The ground-state spin of Fe₈ as a sulfide-bridged trigonal prism with both ends capped

Sites 1, 8 are Fe³⁺ (s = 5/2); sites 2…7 are Fe²⁺ (s = 2). H = Σ J Sᵢ·Sⱼ over 15 bonds (model values, cm⁻¹):
J = 250 on 1–2, 1–3, 1–4, 5–8, 6–8, 7–8
J = 150 on 2–5, 3–6, 4–7
J = 50 on 2–3, 2–4, 3–4, 5–6, 5–7, 6–7
Without diagonalizing, which total spin from 0 to 17 has the least energy E(S)? M is the total Sᶻ.

Bounds are rounded outwards (lower ones down, upper ones up). Differences and the percentage come from the printed bounds.

Lieb–Mattis fails on the loop 1–2–3–1, with its 3 antiferromagnetic bonds. A best collinear state turns 2, 3, 4, 8 down and frustrates 2–3, 2–4, 3–4, 5–6, 5–7, 6–7, for an energy −10500 + 2×1200 = −8100 and |M| = 0.

S(A) sums the spins on the sites A, and a ⊗ b → c gives the sizes of two spins and of their sum. In a coupled state Sᵢ acts as gᵢS(A) (projection theorem), with g = 1 at first. Joining A to B adds the energy K times the product S(A)·S(B), where K = Σ J gᵢgⱼ over the bonds between them:
  Align S(2,3,4) to 6: g = 1/3, inner bonds 3×50×4 = 600.
  Align S(5,6,7) to 6: g = 1/3, inner bonds 3×50×4 = 600.
  S₁ with S(2,3,4), 5/2 ⊗ 6 → 7/2: product (15.75 − 8.75 − 42)/2 = −17.5, K = 3×250×(1/3) = 250, energy −4375; g scales by (8.75 − 17.5)/15.75 = −5/9 and 14/9.
  S(1,2,3,4) with S₈, 7/2 ⊗ 5/2 → 6: product (42 − 15.75 − 8.75)/2 = 8.75, K = 0, energy 0; g scales by (15.75 + 8.75)/42 = 7/12 and 5/12.
  S(1,2,3,4,8) with S(5,6,7), 6 ⊗ 6 → 0: product (0 − 42 − 42)/2 = −42, K = 3×150×(49/162)×(1/3) + 3×250×(1/3)×(5/12) = 8075/54, energy −56525/9.
So min E ≤ 2×600 − 4375 − 56525/9 = −85100/9, with S = 0. A matrix-product state certifies E(0) ≤ −9630. Any sector with a lower bound above that is out.

Split H − 900M into solvable pieces, whose minima add up to a lower bound. M′ is a piece's own M:
  150 S₂·S₅ − 300M′ is least at 2 ⊗ 2 → 1: 150×(−5) − 300×1 = −1050; likewise S₃·S₆ and S₄·S₇
  70 S₁·S(2,3) − 175M′ is least at 5/2 ⊗ 4 → 3/2: 70×(−12.5) − 175×(3/2) = −1137.5; likewise S₁·S(2,4), S₁·S(3,4), S₈·S(5,6), S₈·S(5,7) and S₈·S(6,7)
  10 S₁·S(2,3,4) is least at 5/2 ⊗ 6 → 7/2: 10×(−17.5) = −175; likewise S₈·S(5,6,7)
  25 S(1,2,3)² − 125M′ is least at spin 3/2: 25×3.75 − 125×(3/2) = −93.75; likewise S(1,2,4)², S(1,3,4)², S(5,6,8)², S(5,7,8)² and S(6,7,8)²
Bonds in several pieces get their full J: 2×70 + 2×50 + 10 = 250 on 1–2 (and bonds equivalent by symmetry). The pieces' fields total 3×175 + 3×125 = 900 on 1, 8; 300 + 2×175 + 2×125 = 900 on 2…7. Subtract the squares' s(s+1) terms, 3112.5. The sum is −3×1050 − 6×1137.5 − 2×175 − 6×93.75 − 3112.5 = −14000, so at M = S, E(S) ≥ −14000 + 900S. That reaches −9630 at S ≈ 4.86, and excludes S ≥ 5.

A moment bound minimizes ⟨H⟩ requiring only ⟨O†O⟩ ≥ 0 for spin polynomials O of a given degree (at degree 3, scalars and vectors on connected sites), and that S² acts as S(S+1) in the moments used. Optimality adds two facts about a sector's lowest state: ⟨[H, Sᵢ·Sⱼ×Sₖ]⟩ = 0, and ⟨[O, [H, O]]⟩ ≥ 0 for O = Σ c Sᵢ·Sⱼ. Certified bounds on E(S) (costs are for S = 0), with a dash where one wasn't run:
S | multiplets | degree 1 (6 moments, <0.1 s) ≥ | degree 2 (59, <0.1 s) ≥ | + optimality (59, 0.1 s) ≥ | + degree 3 (305, 1 s) ≥ | trial ≤
0 | 1325 | −11768.6 | −9655.6 | −9646.3 | −9630.5 | −9630.0
1 | 3785 | −11671.9 | −9561.0 | −9550.2 | −9529.3 | −9528.0
2 | 5720 | −11477.5 | −9364.7 | – | – | –
3 | 6910 | −11183.3 | −9064.7 | – | – | –
4 | 7285 | −10785.8 | −8659.2 | – | – | –
The spins not listed are already excluded.

Degree 1 removes none; degree 2 removes S = 1 to 4. E(0) is enclosed to 0.5 cm⁻¹ (0.0052% of 9630). So the ground state has S = 0, as the collinear state suggests. The lowest level of another spin lies between −9529.3 + 9630 = 100.7 and −9528 + 9630.5 = 102.5 cm⁻¹ higher.

Uncertified, symmetrized ⟨Sᵢ·Sⱼ⟩ at S = 0 in the last relaxation (trial state in brackets), for one bond of each symmetry class: −5.71 (−5.71) on 1–2, 3.72 (3.73) on 2–3, −4.86 (−4.86) on 2–5.